Adsorbed layer on the triangular lattice, with V₁, V₃ and W

The infinite triangular lattice consists of the integer points (x, y), with metric R² = x² + xy + y². Each site has an occupation n = 0 or 1, and H = Σ V nᵢnⱼ + Σ W nᵢnⱼnₖ, counting each pair once, with couplings labelled by symmetry class. The particles model adatoms on the fcc hollow sites of a (111) face, ignoring any lower symmetry of the substrate. W acts on every image of the straight row (0,0), (1,0), (2,0) (3 per site).

class | R² | example | pairs per site
1 | 1 | (0,0) to (1,0) | 3
3 | 4 | (0,0) to (2,0) | 3

Bound the least energy per site E₀ at each coverage θ from 0 to 1, for (V₁, V₃, W) = (12, 13, −4), (20, −3, −1), (10, −2, −3), (4, −1, 1), (5, 1, −3) and (−4, 1, 2).

With spatial averages θ = ⟨n⟩, P = ⟨nᵢnⱼ⟩ and T = ⟨nᵢnⱼnₖ⟩, the energy per site is E = 3V₁P₁ + 3V₃P₃ + 3WT. An inequality that holds in every state of a small cluster can be averaged over all the cluster's symmetry images. That makes it a linear constraint on these moments in any configuration, periodic or not. Below, a, b, c, … are the values on a cluster's sites, in order, and brackets give the classes of their pairs. Coexisting domains of two structures attain the chord between their points (θ, E). Kanamori's method proves a chord to be E₀ by writing E minus the chord as a sum of nonnegative terms.

For (12, 13, −4), E = 36P₁ + 39P₃ − 12T. A search of periodic cells suggests these structures, with moments (θ, P₁, P₃, T):
I: the empty lattice; (0, 0, 0, 0); E = 0
II: particles only where x − y ≡ 0 mod 3 (3-site √3×√3 cell); (1/3, 0, 0, 0); E = 0
III: vacancies only where x − y ≡ 0 mod 3 (3-site √3×√3 cell); (2/3, 1/3, 1/3, 0); E = 25
IV: the full lattice; (1, 1, 1, 1); E = 63

On the straight row a (0,0), b (1,0), c (2,0) [ac in class 3; abc in T], L₁ = ⟨ac(1−b)⟩ = P₃ − T ≥ 0.
Chord I–II is exact, as E = 12L₁ + 36P₁ + 27P₃ ≥ 0.
On the equilateral triangle a (0,0), b (2,0), c (0,2) [all pairs in class 3], the integer N = a+b+c has ⟨N⟩ = 3θ and ⟨N²⟩ = 3θ + 6P₃, so (N−1)(N−2) ≥ 0 gives L₂ = 1 − 3θ + 3P₃ ≥ 0.
On (0,0), (1,0), (2,0) [ab, bc in class 1; ac in 3; abc in T], L₃ = ⟨(1−a)(1−b)(1−c)⟩ = 1 − 3θ + 2P₁ + P₃ − T ≥ 0.
Chord II–III is exact, as E − (75θ − 25) = 7L₂ + 18L₃ + 6T ≥ 0.
On (0,0), (2,0) [in class 3], L₄ = ⟨(1−a)(1−b)⟩ = 1 − 2θ + P₃ ≥ 0.
On (0,0), (1,0) [in class 1], L₅ = ⟨(1−a)(1−b)⟩ = 1 − 2θ + P₁ ≥ 0.
Chord III–IV is exact, as E − (114θ − 51) = 12L₃ + 27L₄ + 12L₅ ≥ 0.

So at chemical potential μ the ground state has θ = 1/3 for 0 < μ < 75 and θ = 2/3 for 75 < μ < 114. A linear program at fixed θ also bounds E₀, starting from the range that the one-site moment leaves each term alone (Fréchet's inequalities). The table gives its bound at the θ of II and III as larger clusters are admitted, and the worst gap there, relative to the 71/9 by which II beats a random arrangement with the same θ, which has E = 71/9.

θ | 1/3 | 2/3 | gap
each term alone (Fréchet) | −4 | 17 | 101%
plus L on ≤ 3 sites | 0 | 25 | 0

For (20, −3, −1), E = 60P₁ − 9P₃ − 3T. The candidates are:
I: θ = 0, E = 0
V: particles only at (0,0), with periods (2,0), (0,2) (4-site 2×2 cell); (1/4, 0, 1/4, 0); E = −9/4
II: θ = 1/3, E = 0
VI: particles only where y ≡ 0 mod 2 (2-site cell); (1/2, 1/6, 1/2, 1/6); E = 5
VII: vacancies only at (0,0), with periods (2,0), (0,2) (4-site 2×2 cell); (3/4, 1/2, 3/4, 1/2); E = 87/4
IV: θ = 1, E = 48

On (0,0), (1,0), (2,0) [ab, bc in class 1; abc in T], ⟨ab(1−c) + bc(1−a)⟩ = 2P₁ − 2T, so L₆ = P₁ − T ≥ 0.
On the sites of L₃, ⟨a(1−b)(1−c) + c(1−a)(1−b)⟩ = 2θ − 2P₁ − 2P₃ + 2T, so L₇ = θ − P₁ − P₃ + T ≥ 0.
Chord I–V is exact, as E + 9θ = 12L₆ + 9L₇ + 57P₁ ≥ 0.
On a (0,0), b (1,0), c (2,0), d (0,1), e (1,1), add these lines, whose means follow the arrows:
  −(b + d + e) → −3θ
  ad + bd + be + ce + de → 5P₁
  −ac → −P₃
  abc → T
Over 2⁵ states the least sum is −1, so L₈ = 1 − 3θ + 5P₁ − P₃ + T ≥ 0.
Chord V–II is exact, as E − (27θ − 9) = 12L₆ + 9L₈ + 3P₁ ≥ 0.
On (0,0), (1,0), (0,1) [all pairs in class 1], (a+b+c−1)(a+b+c−2) ≥ 0 gives L₉ = 1 − 3θ + 3P₁ ≥ 0.
Chord II–VI is exact, as E − (30θ − 10) = 12L₆ + 9L₈ + L₉ ≥ 0.
On the sites of L₈, add:
  −(a + c) − 2(b + d + e) → −8θ
  ab + ad + bc + bd + be + ce + de → 7P₁
  −abc → −T
Over 2⁵ states the least sum is −3, so L₁₀ = 3 − 8θ + 7P₁ − T ≥ 0.
Chord VI–VII is exact, as E − (67θ − 57/2) = (5/2)L₆ + 9L₇ + (19/2)L₁₀ ≥ 0.
Chord VII–IV is exact, as E − (105θ − 57) = 57L₅ + 12L₆ + 9L₇ ≥ 0.
So θ = 1/4 for −9 < μ < 27, θ = 1/3 for 27 < μ < 30, θ = 1/2 for 30 < μ < 67 and θ = 3/4 for 67 < μ < 105.

For (10, −2, −3), E = 30P₁ − 6P₃ − 9T. The candidates are:
I: θ = 0, E = 0
V: θ = 1/4, E = −3/2
VI: θ = 1/2, E = 1/2
VII: θ = 3/4, E = 6
IV: θ = 1, E = 15

Chord I–V is exact, as E + 6θ = 15L₆ + 6L₇ + 21P₁ ≥ 0.
Chord V–VI is exact, as E − (8θ − 7/2) = 15L₆ + (5/2)L₇ + (7/2)L₈ ≥ 0.
Chord VI–VII is exact, as E − (22θ − 21/2) = (23/2)L₆ + 6L₇ + (7/2)L₁₀ ≥ 0.
Chord VII–IV is exact, as E − (36θ − 21) = 21L₅ + 15L₆ + 6L₇ ≥ 0.
So θ = 1/4 for −6 < μ < 8, θ = 1/2 for 8 < μ < 22 and θ = 3/4 for 22 < μ < 36. At θ = 1/2 the linear program's bound, with Fréchet's inequalities always kept, drops from 1/2 to −3/5 without L₆. No other single L matters there.

For (4, −1, 1), E = 12P₁ − 3P₃ + 3T. The candidates are:
I: θ = 0, E = 0
V: θ = 1/4, E = −3/4
VI: θ = 1/2, E = 1
III: θ = 2/3, E = 3
IV: θ = 1, E = 12

Chord I–V is exact, as E + 3θ = 3L₇ + 15P₁ ≥ 0.
Chord V–VI is exact, as E − (7θ − 5/2) = (1/2)L₇ + (5/2)L₈ ≥ 0.
Chord VI–III is exact, as E − (12θ − 5) = 3L₇ + 5L₉ ≥ 0.
Chord III–IV is exact, as E − (27θ − 15) = 15L₅ + 3L₇ ≥ 0.
So θ = 1/4 for −3 < μ < 7, θ = 1/2 for 7 < μ < 12 and θ = 2/3 for 12 < μ < 27. At θ = 2/3 the linear program's bound drops from 3 to 2 without L₇. No other single L matters there.

For (5, 1, −3), E = 15P₁ + 3P₃ − 9T. The candidates are:
I: θ = 0, E = 0
II: θ = 1/3, E = 0
VII: θ = 3/4, E = 21/4
IV: θ = 1, E = 9

Chord I–II is exact, as E = 3L₁ + 6L₆ + 9P₁ ≥ 0.
On a (0,0), b (1,0), c (2,0), d (0,1), e (1,1), f (0,2), add:
  −3(a + c + f) − 6(b + d + e) → −27θ
  3(ab + ad + bc + bd + be + ce + de + df + ef) → 27P₁
  ac + af + cf → 3P₃
  −3(abc + adf + cef) → −9T
Over 2⁶ states the least sum is −9, so L₁₁ = 3 − 9θ + 9P₁ + P₃ − 3T ≥ 0.
Chord II–VII is exact, as E − ((63/5)θ − 21/5) = (12/5)L₃ + (24/5)L₆ + (3/5)L₁₁ ≥ 0.
Chord VII–IV is exact, as E − (15θ − 6) = 3L₃ + 3L₅ + 6L₆ ≥ 0.
So θ = 1/3 for 0 < μ < 63/5 and θ = 3/4 for 63/5 < μ < 15. At θ = 1/3 the linear program's bound drops from 0 to −8/9 without L₆. No other single L matters there.

For (−4, 1, 2), E = −12P₁ + 3P₃ + 6T. The candidates are:
I: θ = 0, E = 0
VIII: particles only where 2x − 3y ≡ 0, 1, 3, 5, 6, 8, 17 mod 19 (19-site √19×√19 cell); (7/19, 4/19, 1/19, 1/19); E = −39/19
IX: particles only where 2x − 3y ≡ 0, 1, 3, 5, 6, 8, 14 mod 16 (16-site cell); (7/16, 1/4, 5/48, 1/16); E = −37/16
III: θ = 2/3, E = −3
IV: θ = 1, E = −3

On the sites of L₆, L₁₂ = ⟨b(1−a)(1−c)⟩ = θ − 2P₁ + T ≥ 0.
On a (1,−1), b (0,0), c (1,0), d (2,0), e (−1,1), f (0,1), g (1,1), k (0,2), add:
  4(c + f) + b + g → 10θ
  −(ab + be + dg + gk) − 2(ac + bc + bf + cd + cf + cg + ef + fg + fk) → −22P₁
  ae + dk → 2P₃
  3(acg + bcd + bfk + efg) + 2(abe + dgk) → 16T
Over 2⁸ states the least sum is 0, so L₁₃ = 5θ − 11P₁ + P₃ + 8T ≥ 0.
Chord I–VIII is exact, as E + (39/7)θ = (15/7)L₁ + (9/7)L₁₂ + (6/7)L₁₃ ≥ 0.
On a (1,−1), b (2,−1), c (3,−1), d (0,0), e (1,0), f (2,0), g (3,0), k (−1,1), l (0,1), m (1,1), o (2,1), p (3,1), r (−1,2), s (0,2), t (1,2), u (2,2), v (−1,3), w (0,3), β (1,3), add:
  2(e + f + l + m + o + s + t) − 2(a + c + k + p + v + β) → 2θ
  −2(ae + be + bf + cf + de + dl + ef + el + fg + fo + go + kl + lr + ls + op + ot + ou + rs + st + sv + sw + tu + tw + tβ) − 4(em + fm + lm + mo + ms + mt) → −72P₁
  3(et + fs + lo) + 2(ac + ak + am + bl + bo + cm + cp + df + ds + eg + er + fu + gt + km + kv + lw + mp + mv + mβ + ow + pβ + rt + su + vβ) → 57P₃
  2(aem + cfm + klm + mop + msv + mtβ) + bel + bfo + def + dls + efg + elr + emt + fms + fou + got + lmo + lsw + otw + rst + stu → 27T
Over 2¹⁹ states the least sum is −10, so L₁₄ = 10 + 2θ − 72P₁ + 57P₃ + 27T ≥ 0.
On a cluster of 19 sites, optimized weights (not listed), checked on all 2¹⁹ states, give L₁₅ = 9 + θ − 66P₁ + 45P₃ + 41T ≥ 0.
Chord VIII–IX is not proved: E − (−(79/21)θ − 205/301) = (247/903)L₂ + (9522/2107)L₁₂ + (128/6321)L₁₄ + (48/2107)L₁₅ ≥ 0 falls 13/903 short.
Chord IX–III is exact, as E − (−3θ − 1) = L₂ + 6L₁₂ ≥ 0.
Chord III–IV is exact, as E + 3 = 3L₄ + 6L₁₂ ≥ 0.
So θ = 2/3 for −3 < μ < 0. This leaves out the structures next to an unproved chord. At θ = 7/19 the linear program's bound drops from −39/19 to −42/19 without L₁₂. No other single L matters there.

The searches whose results were kept took 6 s.